Quenched free energy of a disordered copolymer at an interface

A directed polymer runs through four layers, and at each step stays, with weight x, or moves to an adjacent one. The new monomer gains the weight u in the first two layers or v in the last two. Steps are independently of type A with v = 6, B with v = 4 or C with v = 1, equally likely, and x = 2 and u = 1 throughout. Bound γ = lim ⟨ln Z⟩/N = −βf per step.

Bounds are rounded outwards (lower ones down, upper ones up), and the gaps between them come from the printed numbers.

The state is the layer. From the old state (row) to the new (column), the transfer matrices are A = [2 1 0 0; 1 2 6 0; 0 1 12 6; 0 0 6 12], B = [2 1 0 0; 1 2 4 0; 0 1 8 4; 0 0 4 8] and C = [2 1 0 0; 1 2 1 0; 0 1 2 1; 0 0 1 2].

By Jensen, averaging Z itself bounds γ from above: (1/3)A + (1/3)B + (1/3)C = [6 3 0 0; 3 6 11 0; 0 3 22 11; 0 0 11 22]/3 has the characteristic polynomial 9λ⁴ − 168λ³ + 885λ² − 1540λ + 605 and top eigenvalue 11.2070, so γ ≤ 2.4166. Multiplying each type's matrix by some c > 0 only adds ⟨ln c⟩ to γ, but can improve this annealed bound (Morita). Annealing shifts the types' frequencies to 0.5406, 0.3629 and 0.0965, and c = (2, 3, 10) counters that. It gives [30 15 0 0; 15 30 34 0; 0 15 68 34; 0 0 34 68]/3, with eigenvalue 35.2291, and subtracting (1/3) ln 2 + (1/3) ln 3 + (1/3) ln 10 leaves γ ≤ 2.1971. Such weights on runs of 2 and 3 steps give 2.19617 and 2.19616. From below, ln Z is convex in the entries' logarithms, so each entry may be replaced by its geometric mean: [2 1 0 0; 1 2 2.8845 0; 0 1 5.7690 2.8845; 0 0 2.8845 5.7690] has eigenvalue 8.8757, and γ ≥ 2.1833.

End the product of matrices with the column e = (1, 1, 4, 3), which doesn't change γ. A step M after the k steps W multiplies Z by a weighted mean of the ratios of WMe's components to We's, whatever came earlier. So the mean logarithms of the least and greatest ratio bound γ.
k = 0: Ae = (3, 27, 67, 60): 3 to 27; Be = (3, 19, 45, 40): 3 to 19; Ce = (3, 7, 12, 10): 3 to 7. So ln 3 ≤ γ ≤ (1/3) ln 27 + (1/3) ln 19 + (1/3) ln 7, or 1.098 ≤ γ ≤ 2.729.
k = 1: AAe = (33, 459, 1191, 1122): 11 to 187/10; ABe = (25, 311, 799, 750): 25/3 to 25/2; ACe = (13, 89, 211, 192): 211/67 to 13/3; BAe = (33, 325, 803, 748): 11 to 187/10; BBe = (25, 221, 539, 500): 25/3 to 25/2; BCe = (13, 65, 143, 128): 143/45 to 13/3; CAe = (33, 124, 221, 187): 11 to 187/10; CBe = (25, 86, 149, 125): 25/3 to 25/2; CCe = (13, 29, 41, 32): 16/5 to 13/3. So 1.891 ≤ γ ≤ 2.307.

Gaps are relative to the plain annealed bound's excess over the last row's midpoint, 0.220.
k | sequences | γ ≥ | γ ≤ | gap | time
1 | 9 | 1.891 | 2.307 | 189% | <0.01 s
2 | 27 | 2.091 | 2.253 | 74% | <0.01 s
3 | 81 | 2.152 | 2.222 | 32% | <0.01 s
4 | 243 | 2.177 | 2.208 | 14% | <0.01 s
5 | 729 | 2.187 | 2.202 | 6.8% | <0.01 s
6 | 2,187 | 2.1921 | 2.1987 | 3.0% | 0.01 s
7 | 6,561 | 2.1942 | 2.1974 | 1.5% | 0.04 s
8 | 19,683 | 2.1952 | 2.1968 | 0.73% | 0.1 s
10 | 177,147 | 2.19594 | 2.19628 | 0.15% | 1 s

The periodic chain ABC = [14 17 12 4; 19 82 147 104; 16 153 358 316; 6 108 318 336] grows at 2.1915 per step, below γ. Long pure stretches, with eigenvalues 18.1889, 12.2028 and (5 + √5)/2, give 2.2295, above γ.